Local energies for Rydberg atoms with blockade on a graph of seven sites and eleven bonds

The bonds ⟨ij⟩ are 1–2, 1–3, 2–3, 2–4, 3–4, 3–5, 3–6, 4–5, 4–6, 4–7, 6–7. Each atom is 0 or 1 (excited, at energy δ), and bonded atoms are never both excited. Each allowed flip has amplitude −g. Enclose the lowest eigenvalue E₀ for
  (a) g = 1; δ = −1
  (b) g = 3 on sites 1, 7 and 2 elsewhere; δ = −2 on sites 2, 6 and 2 elsewhere

Bounds are rounded outwards (lower ones down, upper ones up). Percentages come from the rounded numbers as printed.

(a) No off-diagonal element is positive, so by Perron–Frobenius some ground state is nonnegative and has every symmetry. Up to the site permutation (1 7)(2 6)(3 4), the amplitudes (with their weights) are ψ₁ on 0000000 (1), ψ₂ on 1000000 (2), ψ₃ on 0100000 (2), ψ₄ on 0010000 (2), ψ₅ on 0000100 (1), ψ₆ on 1001000 (2), ψ₇ on 1000100 (2), ψ₈ on 1000010 (2), ψ₉ on 1000001 (1), ψ₁₀ on 0100100 (2), ψ₁₁ on 0100010 (1), ψ₁₂ on 1000110 (2), ψ₁₃ on 1000101 (1), ψ₁₄ on 0100110 (1). The weight w counts the configurations that share an amplitude. H is symmetric for the squared norm Σ wψ², and ⟨H⟩ = Σ wψ(Hψ)/Σ wψ². On the amplitudes, H acts as
  (Hψ)₁ = −2ψ₂ − 2ψ₃ − 2ψ₄ − ψ₅
  (Hψ)₂ = −ψ₁ − ψ₂ − ψ₆ − ψ₇ − ψ₈ − ψ₉
  (Hψ)₃ = −ψ₁ − ψ₃ − ψ₈ − ψ₁₀ − ψ₁₁
  (Hψ)₄ = −ψ₁ − ψ₄ − ψ₆
  (Hψ)₅ = −ψ₁ − ψ₅ − 2ψ₇ − 2ψ₁₀
  (Hψ)₆ = −ψ₂ − ψ₄ − 2ψ₆
  (Hψ)₇ = −ψ₂ − ψ₅ − 2ψ₇ − ψ₁₂ − ψ₁₃
  (Hψ)₈ = −ψ₂ − ψ₃ − 2ψ₈ − ψ₁₂
  (Hψ)₉ = −2ψ₂ − 2ψ₉ − ψ₁₃
  (Hψ)₁₀ = −ψ₃ − ψ₅ − 2ψ₁₀ − ψ₁₂ − ψ₁₄
  (Hψ)₁₁ = −2ψ₃ − 2ψ₁₁ − ψ₁₄
  (Hψ)₁₂ = −ψ₇ − ψ₈ − ψ₁₀ − 3ψ₁₂
  (Hψ)₁₃ = −2ψ₇ − ψ₉ − 3ψ₁₃
  (Hψ)₁₄ = −2ψ₁₀ − ψ₁₁ − 3ψ₁₄
The row sums are −7, −6, −5, −3, −6, −4, −6, −5, −5, −6, −5, −6, −6, −6, so E₀ ≥ −7 (Gershgorin).

For any positive ψ, the lowest level is a weighted average of the entry-by-entry ratios Hψ/ψ, as the overlap of ψ with that nonnegative ground state shows. So the least ratio is a lower bound (Barta), while ⟨H⟩ is an upper bound. ψ = (5, 5, 4, 2, 6, 2, 6, 4, 5, 6, 4, 6, 6, 6) gives Hψ = (−28, −27, −23, −9, −35, −11, −35, −23, −26, −34, −22, −34, −35, −34), with ratios of about −5.6, −5.4, −5.75, −4.5, −5.83, −5.5, −5.83, −5.75, −5.2, −5.67, −5.5, −5.67, −5.83, −5.67. The least gives E₀ ≥ −35/6 ≥ −5.8334, and ⟨H⟩ = (−140 − 270 − 184 − 36 − 210 − 44 − 420 − 184 − 130 − 408 − 88 − 408 − 210 − 204)/(25 + 50 + 32 + 8 + 36 + 8 + 72 + 32 + 25 + 72 + 16 + 72 + 36 + 36) = −367/65 ≤ −5.6461.

ψ = (13, 13, 11, 4, 18, 5, 18, 11, 12, 17, 11, 17, 18, 17) gives Hψ = (−74, −72, −63, −22, −101, −27, −102, −63, −68, −97, −61, −97, −102, −96), with ratios of about −5.69, −5.54, −5.73, −5.5, −5.61, −5.4, −5.67, −5.73, −5.67, −5.71, −5.55, −5.71, −5.67, −5.65. The least gives E₀ ≥ −63/11 ≥ −5.7273, and ⟨H⟩ = (−962 − 1872 − 1386 − 176 − 1818 − 270 − 3672 − 1386 − 816 − 3298 − 671 − 3298 − 1836 − 1632)/(169 + 338 + 242 + 32 + 324 + 50 + 648 + 242 + 144 + 578 + 121 + 578 + 324 + 289) ≤ −5.6614.

Hence −5.7273 ≤ E₀ ≤ −5.6614, a gap of 2.5% of the trial energy's depth below the best unsymmetrized configuration (at −3). Numerically (uncertified) E₀ ≈ −5.6629, so the lower bound has 98% of the slack.

(b) Now
  (Hψ)₁ = −6ψ₂ − 4ψ₃ − 4ψ₄ − 2ψ₅
  (Hψ)₂ = −3ψ₁ + 2ψ₂ − 2ψ₆ − 2ψ₇ − 2ψ₈ − 3ψ₉
  (Hψ)₃ = −2ψ₁ − 2ψ₃ − 3ψ₈ − 2ψ₁₀ − 2ψ₁₁
  (Hψ)₄ = −2ψ₁ + 2ψ₄ − 3ψ₆
  (Hψ)₅ = −2ψ₁ + 2ψ₅ − 6ψ₇ − 4ψ₁₀
  (Hψ)₆ = −2ψ₂ − 3ψ₄ + 4ψ₆
  (Hψ)₇ = −2ψ₂ − 3ψ₅ + 4ψ₇ − 2ψ₁₂ − 3ψ₁₃
  (Hψ)₈ = −2ψ₂ − 3ψ₃ − 2ψ₁₂
  (Hψ)₉ = −6ψ₂ + 4ψ₉ − 2ψ₁₃
  (Hψ)₁₀ = −2ψ₃ − 2ψ₅ − 3ψ₁₂ − 2ψ₁₄
  (Hψ)₁₁ = −4ψ₃ − 4ψ₁₁ − 2ψ₁₄
  (Hψ)₁₂ = −2ψ₇ − 2ψ₈ − 3ψ₁₀ + 2ψ₁₂
  (Hψ)₁₃ = −6ψ₇ − 2ψ₉ + 6ψ₁₃
  (Hψ)₁₄ = −4ψ₁₀ − 2ψ₁₁ − 2ψ₁₄
The row sums are −16, −10, −11, −3, −10, −1, −6, −7, −4, −9, −10, −5, −2, −8, so E₀ ≥ −16.

ψ = (6, 3, 5, 2, 3, 1, 2, 3, 2, 3, 5, 2, 1, 3) gives Hψ = (−52, −30, −47, −11, −30, −8, −14, −25, −12, −28, −46, −15, −10, −28), with ratios of about −8.67, −10, −9.4, −5.5, −10, −8, −7, −8.33, −6, −9.33, −9.2, −7.5, −10, −9.33. The least gives E₀ ≥ −10, and ⟨H⟩ = (−312 − 180 − 470 − 44 − 90 − 16 − 56 − 150 − 24 − 168 − 230 − 60 − 10 − 84)/(36 + 18 + 50 + 8 + 9 + 2 + 8 + 18 + 4 + 18 + 25 + 8 + 1 + 9) = −947/107 ≤ −8.8504.

ψ = (17, 9, 15, 4, 9, 3, 5, 8, 5, 9, 16, 5, 3, 10) gives Hψ = (−148, −80, −138, −35, −82, −18, −44, −73, −40, −83, −144, −43, −22, −88), with ratios of about −8.71, −8.89, −9.2, −8.75, −9.11, −6, −8.8, −9.125, −8, −9.22, −9, −8.6, −7.33, −8.8. The least gives E₀ ≥ −83/9 ≥ −9.2223, and ⟨H⟩ = (−2516 − 1440 − 4140 − 280 − 738 − 108 − 440 − 1168 − 200 − 1494 − 2304 − 430 − 66 − 880)/(289 + 162 + 450 + 32 + 81 + 18 + 50 + 128 + 25 + 162 + 256 + 50 + 9 + 100) = −4051/453 ≤ −8.9426.

Hence −9.2223 ≤ E₀ ≤ −8.9426, a gap of 5.7% of the trial energy's depth below the best unsymmetrized configuration (at −4). Numerically E₀ ≈ −8.9627, so the lower bound has 93% of the slack.